Density-matrix bounds for phosphine borane (H₃BPH₃) as its B–H bonds stretch, (8e, 8o)

The model geometry is C3v, with these bond lengths in Å: B–P 1.93; B–H1, B–H2, B–H3 1.22; P–H4, P–H5, P–H6 1.41. Angles: H1–B–P 104°, H4–P–B 118°. Dihedrals: H1–B–P–H4 −60°, H2–B–P–H4 180°. From there B–H1, B–H2 and B–H3 are set to r = 1, 1.22, 1.5, 1.8, 2.1, 2.4 and 3 Å, the pieces moving rigidly. At each point H is the Coulomb Hamiltonian of 8 electrons in the 8 natural orbitals of a ¹A′ CASSCF/cc-pVDZ solution, with 9 inner orbitals (7 a′, 2 a″) kept full. This finite model is defined by its integrals in double precision, and its lower bounds say nothing about the continuum.

Orbitals at 1.22 Å (Cs labels; main atomic weights):
1 (a′): σ(B–P); P 3p 49%, B 2p 18%, B 2s 14%
2 (a′): σ(B–H); H1/H2/H3 1s 53%, B 2s 29%
3 (a′): σ(B–H1); B 2p 49%, H1 1s 33%
4 (a″): σ(B–H2, B–H3); H2/H3 1s 49%, B 2p 49%
5 (a′): σ*(B–P, B–H); B 2s 52%, H1/H2/H3 1s 41%
6 (a′): σ*(B–H1); B 2p 41%, H1 1s 30%, non-valence 14%
7 (a″): σ*(B–H2, B–H3); H2/H3 1s 45%, B 2p 41%, non-valence 14%
8 (a′): σ*(B–P); B 2p 47%, P 3p 13%, non-valence 22%

E(r) is H's lowest singlet eigenvalue, in millihartree (mEh) from −368.876 hartree. The correlation energy will mean its depth below the restricted Hartree–Fock solution of H that is reached from Φ, the closed-shell determinant of these orbitals with most weight in that state. How do the lower bounds hold up along this path, and do MP2 or coupled cluster fall below them?

Energy bounds are rounded outwards (lower ones down, upper ones up), and MP2, CCSD and CCSD(T) energies towards E. The bounds' gaps, and the percentages that follow, come from the printed numbers.

⟨H⟩ is linear in the one- and two-electron density matrices (the moments), so its minimum under conditions that every state obeys is a lower bound, here certified in interval arithmetic. The minimizing moments are called the optimum. With annihilators a, occupations n = a†a and their total N, ⟨B†B⟩ ≥ 0 for any linear combination B of monomials aa (D), a†a† (Q) or a†a (G). For aaa (T1) or a†aa (T2), the three-electron terms cancel in ⟨B†B + BB†⟩ ≥ 0. The moments are spin-invariant, and obey the sum rules ⟨X(N − 8)⟩ = ⟨XS_z⟩ = 0 for X = 1 or a†a.

Full CI gives the trial state Ψ (¹A′), which is numerically exact, so the gaps below are the lower bounds' own slack.
r | natural occupations | weight of Φ | correlation energy | E ≤
1 Å | 1.99 1.99 1.99 1.99 0.01 0.01 0.01 0.01 | 0.98 | 45.5 | 40.348
1.22 Å | 1.99 1.98 1.98 1.98 0.02 0.02 0.02 0.01 | 0.97 | 56.0 | −56.134
1.5 Å | 1.99 1.97 1.96 1.96 0.04 0.03 0.03 0.01 | 0.94 | 76.1 | −6.864
1.8 Å | 1.98 1.93 1.92 1.92 0.10 0.07 0.07 0.02 | 0.88 | 105 | 97.963
2.1 Å | 1.98 1.87 1.84 1.84 0.19 0.13 0.13 0.02 | 0.79 | 143 | 195.687
2.4 Å | 1.98 1.78 1.73 1.73 0.33 0.22 0.22 0.02 | 0.65 | 192 | 268.968
3 Å | 1.98 1.46 1.41 1.41 0.67 0.52 0.52 0.02 | 0.34 | 309 | 343.200

Lower bounds, with each gap as a share of the correlation energy:
r | DQ | DQG | DQG+T1 | DQG+T1+T2
1 Å | −193 (513%) | 35.64 (10%) | 39.392 (2.1%) | 40.280 (0.15%)
1.22 Å | −263 (369%) | −64.39 (15%) | −57.722 (2.8%) | −56.250 (0.21%)
1.5 Å | −235 (300%) | −17.67 (14%) | −9.18 (3.0%) | −7.065 (0.26%)
1.8 Å | −183 (268%) | 84.47 (13%) | 94.45 (3.3%) | 97.593 (0.35%)
2.1 Å | −247 (310%) | 178.74 (12%) | 190.37 (3.7%) | 194.954 (0.51%)
2.4 Å | −314 (304%) | 248.2 (11%) | 261.46 (3.9%) | 267.642 (0.69%)
3 Å | −411 (244%) | 321.2 (7.1%) | 335.05 (2.6%) | 341.318 (0.61%)
mean seconds | 0.1 | 0.2 | 0.6 | 4.4

Next is the DQG optimum, uncertified. An eigenvalue is the least value of a condition's mean square over B with coefficients of norm 1 (– if above −10⁻⁵). At 3 Å another singlet is so close that the optimum may resemble a mixture of states.
r | DQG gap | largest difference from Ψ's occupations | T1 eigenvalue | T2 eigenvalue | gap closed by T1
1 Å | 4.708 | 0.0023 | −0.0037 | −0.0068 | 80%
1.22 Å | 8.256 | 0.0040 | −0.0069 | −0.012 | 81%
1.5 Å | 10.806 | 0.0072 | −0.011 | −0.017 | 79%
1.8 Å | 13.493 | 0.0099 | −0.015 | −0.023 | 74%
2.1 Å | 16.947 | 0.013 | −0.022 | −0.034 | 69%
2.4 Å | 20.768 | 0.021 | −0.034 | −0.058 | 64%
3 Å | 22.0 | 0.076 | −0.069 | −0.12 | 63%

At 1.22 Å, Ψ has the leading weights |22220000⟩ 0.965, |21121100⟩ 0.0039, |21211010⟩ 0.0039 (digits are occupations of that point's natural orbitals, in order). The DQG optimum violates T1, for example on orbitals 1 [σ(B–P)], 2 [σ(B–H)] and 8 [σ*(B–P)]. Take B₁ = a₂↓a₂↑a₁↑ and B₂ = a₈↓a₈↑a₁↑ (braces are anticommutators).
rounded mean of | Ψ | DQG
{B₁†, B₁} = n₁↑n₂↑n₂↓ + (1−n₁↑)(1−n₂↑)(1−n₂↓) = 1 − n₁↑ − n₂↑ − n₂↓ + n₁↑n₂↑ + n₁↑n₂↓ + n₂↑n₂↓ | 0.9803 | 0.9862
{B₂†, B₂} = n₁↑n₈↑n₈↓ + (1−n₁↑)(1−n₈↑)(1−n₈↓) | 0.0015 | 0.0022
{B₁†, B₂} = [n₁↑ + (1−n₁↑)]a†₂↑a†₂↓a₈↓a₈↑ = a†₂↑a†₂↓a₈↓a₈↑ | −0.0211 | −0.0582
In the last column the cross term's size exceeds the Cauchy–Schwarz limit √(0.9862×0.0022) = 0.0466. For B = B₁ + 13B₂, ⟨B†B + BB†⟩ = 0.9862 + 169×0.0022 − 26×0.0582 = −0.1552, against 0.6852 in Ψ. Alone, this 2×2 block gives E ≥ −64.29, closing 1.2% of the gap.

That optimum also violates T2, for example on orbitals 1 [σ(B–P)], 5 [σ*(B–P, B–H)] and 8 [σ*(B–P)]. Take B₁ = a†₁↓a₈↑a₁↑ and B₂ = a†₈↓a₈↑a₅↑.
rounded mean of | Ψ | DQG
{B₁†, B₁} = n₁↑(1−n₁↓)n₈↑ + (1−n₁↑)n₁↓(1−n₈↑) = n₁↓ − n₁↑n₁↓ + n₁↑n₈↑ − n₁↓n₈↑ | 0.0011 | 0.0009
{B₂†, B₂} = n₅↑n₈↑(1−n₈↓) + (1−n₅↑)(1−n₈↑)n₈↓ | 0.0018 | 0.0001
{B₁†, B₂} = [n₈↑ + (1−n₈↑)]a†₁↑a†₈↓a₅↑a₁↓ = a†₁↑a†₈↓a₅↑a₁↓ | −0.0008 | −0.0014
In the last column the cross term's size exceeds the Cauchy–Schwarz limit √(0.0009×0.0001) = 0.0003. For B = B₁ + B₂, ⟨B†B + BB†⟩ = 0.0009 + 0.0001 − 2×0.0014 = −0.0018, against 0.0013 in Ψ. Alone, this 2×2 block gives E ≥ −64.30, closing 1.1% of the gap.

At 3 Å, where the DQG gap is largest in mEh, Ψ has the leading weights |22220000⟩ 0.340, |21211010⟩ 0.089, |21121100⟩ 0.089. The DQG optimum violates T2, for example on orbitals 5 [σ*(B–H)], 6 [σ*(B–H1)] and 7 [σ*(B–H2, B–H3)]. Take B₁ = a†₆↓a₆↑a₅↑ and B₂ = a†₇↓a₇↑a₅↑.
rounded mean of | Ψ | DQG
{B₁†, B₁} = n₅↑n₆↑(1−n₆↓) + (1−n₅↑)(1−n₆↑)n₆↓ = n₆↓ + n₅↑n₆↑ − n₅↑n₆↓ − n₆↑n₆↓ | 0.050 | 0.022
{B₂†, B₂} = n₅↑n₇↑(1−n₇↓) + (1−n₅↑)(1−n₇↑)n₇↓ | 0.050 | 0.022
{B₁†, B₂} = [n₅↑ + (1−n₅↑)]a†₆↑a†₇↓a₇↑a₆↓ = a†₆↑a†₇↓a₇↑a₆↓ | −0.035 | −0.030
In the last column the cross term's size exceeds the Cauchy–Schwarz limit √(0.022×0.022) = 0.022. For B = B₁ + B₂, ⟨B†B + BB†⟩ = 0.022 + 0.022 − 2×0.030 = −0.016, against 0.030 in Ψ. Alone, this 2×2 block gains next to nothing.

That optimum also violates T1, for example on orbitals 2 [σ(B–H)], 3 [σ(B–H1)], 4 [σ(B–H2, B–H3)], 5 [σ*(B–H)] and 7 [σ*(B–H2, B–H3)]. Take B₁ = a₅↑a₃↑a₂↑ and B₂ = a₇↑a₄↑a₃↑.
rounded mean of | Ψ | DQG
{B₁†, B₁} = n₂↑n₃↑n₅↑ + (1−n₂↑)(1−n₃↑)(1−n₅↑) = 1 − n₂↑ − n₃↑ − n₅↑ + n₂↑n₃↑ + n₂↑n₅↑ + n₃↑n₅↑ | 0.064 | 0.090
{B₂†, B₂} = n₃↑n₄↑n₇↑ + (1−n₃↑)(1−n₄↑)(1−n₇↑) | 0.048 | 0.015
{B₁†, B₂} = −[n₃↑ + (1−n₃↑)]a†₂↑a†₅↑a₇↑a₄↑ = −a†₂↑a†₅↑a₇↑a₄↑ | 0.041 | 0.051
In the last column the cross term's size exceeds the Cauchy–Schwarz limit √(0.090×0.015) = 0.037. For B = B₁ − 2B₂, ⟨B†B + BB†⟩ = 0.090 + 4×0.015 − 4×0.051 = −0.054, against 0.092 in Ψ. Alone, this 2×2 block gains next to nothing.

MP2, CCSD (iterated from the CISD amplitudes) and CCSD(T) are floating-point values for the same H, on the restricted Hartree–Fock solution that Φ relaxes to.
r | HOMO–LUMO gap (hartree) | MP2 | CCSD | CCSD(T)
1 Å | 0.92 | 49.5 | 40.530 | 40.414
1.22 Å | 0.88 | −41.4 | −55.87 | −56.071
1.5 Å | 0.78 | 17.4 | −6.37 | −6.749
1.8 Å | 0.58 | 136.5 | 98.99 | 98.21
2.1 Å | 0.44 | 254.0 | 198.0 | 196.18
2.4 Å | 0.34 | 352.6 | 274.2 | 269.52
3 Å | 0.20 | 484.6 | 372.1 | 344.56
All the values shown lie above the upper bounds, and so above E.

One point's lower bound and another's upper bound enclose E(3 Å) − E(1.22 Å), which the trial energies put at 399.334.
conditions | at least | at most | width over that
DQG | 321.2 − (−56.134) = 377.334 | 343.200 − (−64.39) = 407.59 | 7.6%
DQG+T1 | 335.05 − (−56.134) = 391.184 | 343.200 − (−57.722) = 400.922 | 2.4%
DQG+T1+T2 | 341.318 − (−56.134) = 397.452 | 343.200 − (−56.250) = 399.45 | 0.50%
DQG proves that 1.22 Å is the lowest of these points in this orbital space, whereas DQ cannot rule out 1 Å, 1.5 Å, 1.8 Å, 2.1 Å, 2.4 Å or 3 Å.